Onsager's bound for 57 line charges in a quartic trap

57 classical line charges (or point vortices) move in a plane, each of charge q = 1. A pair at distance r has the energy −qq′ ln r, and the trap gives each particle ρ⁴/4 + 2ρ²/2, where ρ is its distance from the centre. Enclose the lowest energy E₀.

Bounds are rounded outwards (lower ones down, upper ones up). Gaps come from the printed bounds.

Onsager's idea is to smear each charge over a disc of radius a. By Newton's theorem that can only lower the repulsions, and it adds the self-energy q²(1/8 − ½ ln a). The result is a charged fluid, whose energy is convex in its density, so it can't lie below the fluid's equilibrium.

Averaging over the disc takes ρ² to ρ² + (1/2)a² and ρ⁴ to ρ⁴ + 2a²ρ² + (1/3)a⁴. With a = 0.31 (the best in a scan by steps of 0.01), a disc in the well W = ρ⁴/4 + 1.9039ρ²/2 thus has the true trap energy plus 0.046511. In equilibrium Gauss's law puts the charge y = ρW′ = ρ⁴ + 1.9039ρ² within ρ, so the fluid runs from ρ = 0 to R = 2.58024, where y = 57. Its energy ∫ (−y ln ρ + W) dy is the rise of 0.1875ρ⁸ + 1.11061ρ⁶ + 1.35931ρ⁴ between them, less 1624.5 ln R, which is −783.48 with the unrounded edges and coefficients. Correcting 57 trap energies, and removing 57 self-energies of 0.71059, gives E₀ ≥ −826.64. These other radii do worse:
a | coefficient of ρ²/2 | outer edge | self-energy | lower bound
0.01 | 1.9999 | 2.572 | 2.4276 | −910.5
0.11 | 1.9879 | 2.573 | 1.2286 | −843.9
0.21 | 1.9559 | 2.576 | 0.9053 | −830.2
0.41 | 1.8319 | 2.586 | 0.5708 | −829.2
0.51 | 1.7399 | 2.594 | 0.4617 | −836.4
0.71 | 1.4959 | 2.615 | 0.2962 | −862.0
In every row, the inner edge is 0.

The best of 300 numerical descents gives −826.64 ≤ E₀ ≤ −825.32. Its particles lie at these ρ:
fluid | crystal | 2a | median distance to the nearest particle
0.00–2.58 | 1 at 0.005, 8 at 1.16–1.17, 19 at 1.78–1.88, 29 at 2.34–2.38 | 0.62 | 0.51

Overlapping discs account for 7.7% of the gap (uncertified, from unrounded values): 72 pairs within 0.62, the closest at 0.49. The rest is the smeared crystal's energy above the fluid's. Relative to Σq² = 57, the gap is 2.3%.